An exciton in a polarizable monolayer in a magnetic field

The Rytova–Keldysh attraction with screening length r₀ = 10 is v = ∫₀^∞ e^(−t) dt/√(r² + 100t²). In excitonic units the relative motion in the continuum plane has H = −½∇² + V, with V = −v + 0.0002r² for equal masses and zero pseudomomentum in a field B = 0.04. Enclose E, the lowest level with angular momentum m = 2.

Bounds are rounded outwards (lower ones down, upper ones up), and coefficients so as to lower each tangent and raise the parabola. Gaps and percentages come from the printed numbers.

On radial functions, with measure r dr, H = −½(d²/dr² + (1/r)d/dr) + 2/r² + V. Near 0, v ≈ 0.1 ln(11.23/r) + 0.01r, and far out v ≈ 1/r − 100/r³. Since V ≥ −1/r, the Coulomb level with no nodes, n = 5/2, gives E ≥ −1²/(2·2.5²) = −2/25. V is convex in 1/r, so it lies above its tangent at r = 8.6, 0.01805 − 0.7494/r. Hence E ≥ 0.01805 − 0.7494²/(2·2.5²) ≥ −0.02688. V is concave in r², so it lies below the parabola −0.1024 + 0.0004695r² that touches at r = 10. Its frequency is ω = √0.000939, so E ≤ −0.1024 + 3ω ≤ −0.0104.

The positive function ψ = r² (r + 62)^(93) exp(−1.61r) has
  Hψ/ψ = V − 1.29605 + 0.275/r + 153.48/(r + 62) − 4278/(r + 62)².
Interval arithmetic shows that this exceeds −0.0178 everywhere, so by Barta's theorem E does too.
Some values, each from the unrounded v:
r | r·v | V | tangent | parabola | Hψ/ψ
0.3 | 0.110 | −0.365 | −2.48 | −0.102 | 0.617
0.9 | 0.235 | −0.261 | −0.815 | −0.102 | 0.108
2 | 0.379 | −0.189 | −0.357 | −0.101 | 0.00621
5 | 0.592 | −0.113 | −0.132 | −0.0907 | −0.0167
7 | 0.673 | −0.0864 | −0.0890 | −0.0794 | −0.0174
9 | 0.731 | −0.0651 | −0.0652 | −0.0644 | −0.0175
10 | 0.755 | −0.0555 | −0.0569 | −0.0555 | −0.0176
20 | 0.881 | 0.0359 | −0.0194 | 0.0854 | −0.0109
50 | 0.968 | 0.481 | 0.00306 | 1.07 | 0.219

Temple's E ≥ ⟨H⟩ − variance/(ρ − ⟨H⟩) needs a floor ρ under all but one level of m = 2. The tangent at r = 11, with n = 7/2, gives 0.05369 − 1.1²/(2·3.5²) ≥ 0.0043. Counting nodes in a staircase below V gives ρ = 0.0309. The trial φ = r² (1 + 0.39r)exp(−0.39r) has Hφ = r² (0.4563 − 0.0296595r)exp(−0.39r) + Vφ, so ⟨H⟩ ≈ 0.04563 − 0.08304 + 0.02130 = −0.01611, the first term being kinetic, with variance 1.029e-4. Subtracting 1.029e-4/0.04701 gives E ≥ −0.0183.

Lehmann's and Ritz's bounds from r² (1 + αr)exp(−αr), with a geometric sequence of α chosen afresh in each row. The moments (uncertified) are Ritz's, and the variance is that of the mixture with the highest Temple bound. Gaps are relative to the last ⟨v⟩.
functions | first α | ratio | ⟨r⟩ | ⟨v⟩ | variance | lower | upper | gap/⟨v⟩ | seconds, given the α
1 | 0.39 | – | 9.67 | 0.0830 | 1.0e-4 | −0.0183 | −0.0161 | 0.026 | 0.007
2 | 0.46 | 1.2 | 9.36 | 0.0839 | 3.1e-5 | −0.01753 | −0.01694 | 0.0070 | 0.01
3 | 0.33 | 1.2 | 9.38 | 0.0837 | 1.7e-5 | −0.01727 | −0.01705 | 0.0026 | 0.01
5 | 0.4 | 1.2 | 9.32 | 0.0839 | 8.0e-7 | −0.017149 | −0.017133 | 1.9e-4 | 0.02
8 | 0.2 | 1.2 | 9.32 | 0.0839 | 2.5e-7 | −0.0171385 | −0.0171363 | 2.6e-5 | 0.02
12 | 0.3 | 1.2 | 9.32 | 0.0839 | 5.5e-9 | −0.017136715 | −0.017136620 | 1.1e-6 | 0.03
17 | 0.2 | 1.2 | 9.32 | 0.0839 | 2.0e-10 | −0.0171366303 | −0.0171366262 | 4.9e-8 | 0.04

So −0.0171366303 ≤ E ≤ −0.0171366262. Half of the variance comes from r < 16 with one function, and from r < 26 with 17. Relative to ⟨v⟩, the earlier lower bounds fall short of the best upper one by 75% (Coulomb), 12% (tangent) and 0.79% (Barta).

Some low levels:
m, level | tangent | parabola | lower | upper
0, 1 | −0.1602 | −0.1012 | −0.129629 | −0.129626
1, 1 | −0.0689 | −0.0454 | −0.057201 | −0.057197
0, 2 | −0.0689 | −0.0104 | −0.033172 | −0.033167
2, 1 | −0.02688 | −0.0104 | −0.017137 | −0.017136
1, 2 | −0.02688 | 0.0184 | 0.002192 | 0.002194
0, 3 | −0.02688 | 0.0444 | 0.022525 | 0.022564
So 2p lies at least 0.024 below 2s.